Testing whether energies add for a three-term power-law potential in three dimensions

A particle in three dimensions has H = −∇² + V with V = 2r² − 4/r + 2/r² (ħ²/2m = 1). E₀ is its lowest energy. The ground state has no node, so work among radial states. Here ∇²ψ = ψ″ + 2ψ′/r, with weight r². Let e₁ and e₂ be the corresponding energies with V replaced by V₁ = −4/r and by V₂ = 2r² + 2/r². Prove or refute the claim E₀ ≥ e₁ + e₂.

Bounds are rounded outwards (lower ones down, upper ones up). Percentages and bounds on e₁ + e₂ come from the rounded numbers as printed.

Adding the two Hamiltonians counts the kinetic energy twice, so the claim is not automatic. For real W(r), integrating ‖ψ′ + Wψ‖² by parts gives H = A†A + U, with A = d/dr + W and U = V + div W − W², where div W = W′ + 2W/r (it is enough to treat ψ that vanish near r = 0). As A†A ≥ 0, H ≥ inf U, and a number lies under U if the difference can be written with no negative term.

For V₁. Take ψ = φ = e^(−2r), so that ψ′/φ = −2. Averaging over the normalized φ², ⟨rⁿ⁺¹⟩/⟨rⁿ⟩ = (n + 3)/4, so ⟨1/r⟩ = 2. Then
  kinetic = 4
  potential = ⟨−4/r⟩ = −8
and e₁ ≤ 4 − 8 = −4.

For V₂. The state ψ = r e^(−ar²/2) has ⟨rⁿ⁺²⟩/⟨rⁿ⟩ = (n + 5)/(2a), and kinetic energy 7a/6. So ⟨H⟩ = 7a/6 + 5/a + 4a/3, which has a minimum near a = 1.41, and a = 7/5 gives e₂ ≤ 49/30 + 25/7 + 28/15 = 99/14 < 7.072.

For V. With W = kr + b + a/r, U = (2 − k²)r² − 2bkr − 2ak − b² + 3k + (−2ab + 2b − 4)/r + (−a² + a + 2)/r², and inf U is largest near a = −0.918, b = 0.716 and k = 1.23. For W = 6r/5 + 3/4 − 37/(40r),
  div W = 18/5 + 3/(2r) − 37/(40r²) and W² = 36r²/25 + 9r/5 − 663/400 − 111/(80r) + 1369/(1600r²)
  U = 14r²/25 − 9r/5 + 2103/400 − 89/(80r) + 351/(1600r²)
  r²(U − 78/25) = 14r⁴/25 − 9r³/5 + 171r²/80 − 89r/80 + 351/1600 = (r − 1)²[(14/25)(r − 17/28)² + 31/2800] + r/400 + 3/1600 ≥ 0
so E₀ ≥ 78/25 = 3.12.

So e₁ + e₂ ≤ 3.072 < 3.120 ≤ E₀, and the claim is true here. Numerically (uncertified) e₁ ≈ −4.0000, e₂ ≈ 7.0711 and E₀ ≈ 3.1642, so the sum is off by 2.4% of the zero-point energy (3.83).